Is there a gap in a weighted Fredkin chain?

Each site of an infinite chain has the states |u⟩, |d⟩, and H = Σhᵢ, where hᵢ acts on 3 consecutive sites as P₁ + P₂ + P₃, with orthogonal projectors on
P₁: |udu⟩ − |uud⟩
P₂: |dud⟩ − 3|udd⟩
P₃: the span of |duu⟩, |ddu⟩
Bound Δ, the infimum of the positive spectrum over all finite defects and domain walls between zero-energy states.

All bounds are rounded outwards (lower ones down, upper ones up). The percentage width comes from the printed bounds, as does the percentage after “at least”, which is rounded down.

The moves conserve the count N(d). Up to period 3, the repeating patterns on which no term acts are u and d.

Upper bounds. H maps a finite defect in such patterns only to other shapes and positions of it, and any positive level among these is at least Δ (z is the Bloch phase per step, tried at ±1). A search of hundreds of defects for low levels gave these examples:
- …ddd uuu… cannot move. On it H = 2.
- …ddd u ddd… only hops, in steps of 1. On it 10H = 20 − 3z − 3z⁻¹. At z = 1 this is 7/5.
- …uuu d uuu… only hops, in steps of 1. On it 2H = 4 − z − z⁻¹. At z = 1 this is 1.
- …uuu ddd… reaches more than 1000 shapes. Keeping 3, 10, 40, 200, 1000 of them, always adding the narrowest neighbour (widths up to 3, 5, 7, 9, 11), and minimizing ⟨H²⟩/⟨H⟩, which ignores zero modes, gives Δ ≤ 0.864, 0.7801, 0.77840, 0.77838, 0.77838.

On 4 sites, h₁+h₂ splits the strings on which it acts into connected classes:
uuud uudu uduu: [[1,−1,0], [−1,2,−1], [0,−1,3]]/2, characteristic polynomial (x − 1)(4x² − 8x + 1), eigenvalues (2 − √3)/2, 1, (2 + √3)/2
uudd udud: [[7,−4], [−4,3]]/5, characteristic polynomial 5x² − 10x + 1, eigenvalues (5 − 2√5)/5, (5 + 2√5)/5
uddu duud dudu: [[19,0,−3], [0,15,−5], [−3,−5,6]]/10, characteristic polynomial (x − 2)(20x² − 40x + 11), eigenvalues (10 − 3√5)/10, (10 + 3√5)/10, 2
uddd dudd ddud: [[9,−3,0], [−3,10,−3], [0,−3,11]]/10, characteristic polynomial (x − 1)(100x² − 200x + 81), eigenvalues (10 − √19)/10, 1, (10 + √19)/10
duuu (and 1 more with this spectrum): 1
dduu: 2

On 5 sites, h₁+h₂+h₃ has these lowest classes:
uuuud uuudu uuduu uduuu: [[1,−1,0,0], [−1,2,−1,0], [0,−1,4,−1], [0,0,−1,3]]/2, characteristic polynomial (x − 1)(2x³ − 8x² + 8x − 1), eigenvalues 0.145, 1, 1.40, 2.45
uuudd uudud uuddu uduud ududu: [[14,−8,0,0,0], [−8,11,0,−5,0], [0,0,24,0,−8], [0,−5,0,20,−5], [0,0,−8,−5,11]]/10, characteristic polynomial 100x⁵ − 800x⁴ + 2315x³ − 2900x² + 1465x − 236, eigenvalues 0.305, 0.621, 1.82, 2.39, …
uuddd ududd uddud duudd dudud: [[14,−8,0,0,0], [−8,15,−3,0,0], [0,−3,20,0,−3], [0,0,0,24,−8], [0,0,−3,−8,7]]/10, characteristic polynomial 2500x⁵ − 20000x⁴ + 58275x³ − 74100x² + 38401x − 6476, eigenvalues 0.331, 0.623, 1.92, 2.38, …
udduu duuud duudu duduu: [[29,0,0,−3], [0,15,−5,0], [0,−5,20,−5], [−3,0,−5,16]]/10, characteristic polynomial 40x⁴ − 320x³ + 912x² − 1088x + 457, eigenvalues 1.02, 1.52, 2.48, 2.98
udddd duddd ddudd dddud: [[9,−3,0,0], [−3,10,−3,0], [0,−3,20,−3], [0,0,−3,11]]/10, characteristic polynomial (x − 1)(50x³ − 200x² + 236x − 81), eigenvalues 0.612, 1, 1.22, 2.17
duuuu (and 1 more with this spectrum): 1

A short certificate, checked exactly, is M = 0.55{h₁,h₂} + 0.25{h₂,h₃} + 0.2{h₃,h₄} + 0.55{h₁,h₃} + 0.45{h₂,h₄} + {h₁,h₄} + ΣᵢΣ_P aᵢ(P) Pᵢ ≥ 0, where h = ΣP:
projector | a₁, a₂, a₃, a₄ | 1 − Σa
P₁ | −0.2, 0.32, 0.3, 0.09 | 0.49
P₂ | 0.15, 0.25, 0.02, 0.09 | 0.49
P₃ | 0.01, −0.05, 0.54, 0.01 | 0.49
The anticommutators have total weight 1 at each distance up to 3, as in H², and farther terms commute and have products ≥ 0. So the translates of M add up to at most H² − 0.49H, and Δ ≥ 0.49.

Lower bounds. Let εₘ be the least nonzero level of m consecutive terms with open ends. Terms more than 2 apart commute, so their products are ≥ 0, and ‖h‖ ≤ 1. Squaring the block and adding its translates, as Knabe did, then gives Δ ≥ (mεₘ − 2²)/(m − 2), which no length below makes positive. More flexibly, a semidefinite program makes Σᵢⱼhᵢhⱼ/(m − |i − j|) − γΣhᵢ/m + Y⊗1 − 1⊗Y ≥ 0 on the block, where Y acts on the excited states of m − 1 terms, within each class of strings that they connect. Over all translates Y cancels and only distant products are missing, so H² ≥ γH and Δ ≥ γ.
m | largest matrix | εₘ ≥ | in the class of | unknowns in Y | γ | seconds
3 | 5 | 0.1453 | uuuud | 24 | 0.422 | 0.03
4 | 9 | 0.1463 | uuuuud | 74 | 0.740 | 0.05
5 | 14 | 0.1464 | uuuuuud | 230 | 0.761 | 0.09
6 | 28 | 0.1464 | uuuuuuud | 762 | 0.7771 | 0.3
7 | 48 | 0.1464 | uuuuuuuud | 2576 | 0.77825 | 3
8 | 90 | 0.1464 | uuuuuuuuud | – | not run | 0.06
9 | 165 | 0.1464 | uuuuuuuuuud | – | not run | 0.1

What mattered at m = 6. Each version of that inequality is limited by a worst block state (uncertified), whose products at distance 0, 1, … add up to about the best γ, in units of its energy. With Y = 0 it has ≈0, ≈0, <1, 4, 58, 38% of its energy on successive terms, whereas Y forces equal shares.
version | % of its energy in the leading parts of h | products by distance | γ
Y = 0 | P₁: 82, P₃: 18 | 1.0000, −1.1724, 0.1890, ≈0, ≈0, ≈0 | 0.0165
no products beyond distance 2 | P₂: 77, P₁: 19, P₃: 4 | 1.000, −0.396, −0.124 | 0.480
full | P₂: 79, P₁: 15, P₃: 6 | 1.000, −0.336, −0.147, 0.236, 0.013, 0.011 | 0.7771

So 0.77825 ≤ Δ ≤ 0.77838, a width of 0.017% of the upper bound. The level ε₉ ≤ 0.1465, with ≈0, ≈0, ≈0, ≈0, ≈0, <1, 5, 57, 38% of its energy on successive terms, lies at least 81% below Δ: the ends put it inside the bulk gap.